Inner projections for two particles on a 4-sphere, with dipolar repulsion

Two spin-½ fermions on the surface of a 4-sphere in ℝ⁵ have H = −½(∇₁² + ∇₂²) + V, with V = 30/r³ along the chord r, for unit radius. E is the second level of symmetry ³Dᵉ, whose states are functions of r times x₁y₁ − x₂y₂.

Bounds are rounded outwards (lower ones down, upper ones up). Gaps come from the printed numbers.

Write the state as f(r) times the free state with orbital momenta 0 and 2. On f, H = 5 + K + V, and means ⟨…⟩ have the weight r⁵(4 − r²)² on [0, 2]. Here Krᵏ = ¼k(k + 10) rᵏ − k(k + 4) rᵏ⁻², so Kr = −5/r + (11/4)r, Kr² = −12 + 6r² and Kr³ = −21r + (39/4)r³. Its levels are 0, 6, 14, 24, 36, … ⟨Krᵏ⟩ = 0 and ⟨r⟩ = 320/231 give ⟨r⁻¹⟩ = 16/21, ⟨r²⟩ = 2, ⟨r³⟩ = 1280/429, ⟨r⁴⟩ = 32/7, ⟨r⁵⟩ = 1024/143, ⟨r⁶⟩ = 80/7, ⟨r⁷⟩ = 4096/221, ⟨r⁸⟩ = 640/21 and ⟨r⁹⟩ = 16384/323.

Schwarz's inequality gives V ≥ |g⟩⟨g|/⟨g²/V⟩ for any g. Choosing g = (K − ε)f makes this weaker repulsion solvable: it lifts as many of K's levels above ε as the quadratic form G = ⟨fg⟩ + ⟨g²/V⟩ has negative directions. Try f = 1 − (1/2)r², with Kf = 6 − 3r² and 1/V = r³/30:
⟨f²⟩ = ⟨1 − r² + (1/4)r⁴⟩ = 1 − 2 + 8/7 = 1/7
⟨r³f²⟩ = ⟨r³ − r⁵ + (1/4)r⁷⟩ = 1280/429 − 1024/143 + 1024/221 = 256/561.
So G = (128/8415)(ε − 6)² − (1/7)(ε − 6), negative from 6.000 to 15.392. K's next level is 14, so this proves only E − 5 ≥ 14.

At ε = 18.95, two of three levels must be lifted:
f = 1 + 2.055r − 4r² + 1.427r³
g = −10.275/r + 29.05 − 63.258r + 51.8r² − 13.1284r³
⟨fg⟩ ≈ −0.8486
⟨g²/V⟩ ≈ 0.3704;
f = 1 − 4.896r + 6.262r² − 2.219r³
g = 24.48/r − 94.094 + 125.9142r − 81.0929r² + 20.4148r³
⟨fg⟩ ≈ −0.807877
⟨g²/V⟩ ≈ 0.807462.
G ≈ [[−0.4782, 0.000255], [0.000255, −0.000415]] is negative definite, so E − 5 ≥ 18.95. Bazley's projection on 2, 3, 4, 8 and 16 of K's eigenfunctions gives 14.000, 18.940, 19.2091, 19.216721 and 19.216740766.

Building f from the first n of 1, r, r², …, with Rayleigh–Ritz in the same, encloses E − 5. Gaps are relative to V's shift of this level, about 13.2.
n | lower | upper | gap | time
3 | 13.99 | 25.64 | 88% | 10 ms
4 | 18.95 | 19.95 | 7.6% | 20 ms
6 | 19.21669 | 19.21688 | 0.0014% | 20 ms
8 | 19.21674041 | 19.21674116 | 5.7×10⁻⁶% | 30 ms
12 | 19.2167407662 | 19.2167407682 | 1.5×10⁻⁸% | 70 ms
So 24.2167407662 ≤ E ≤ 24.2167407682.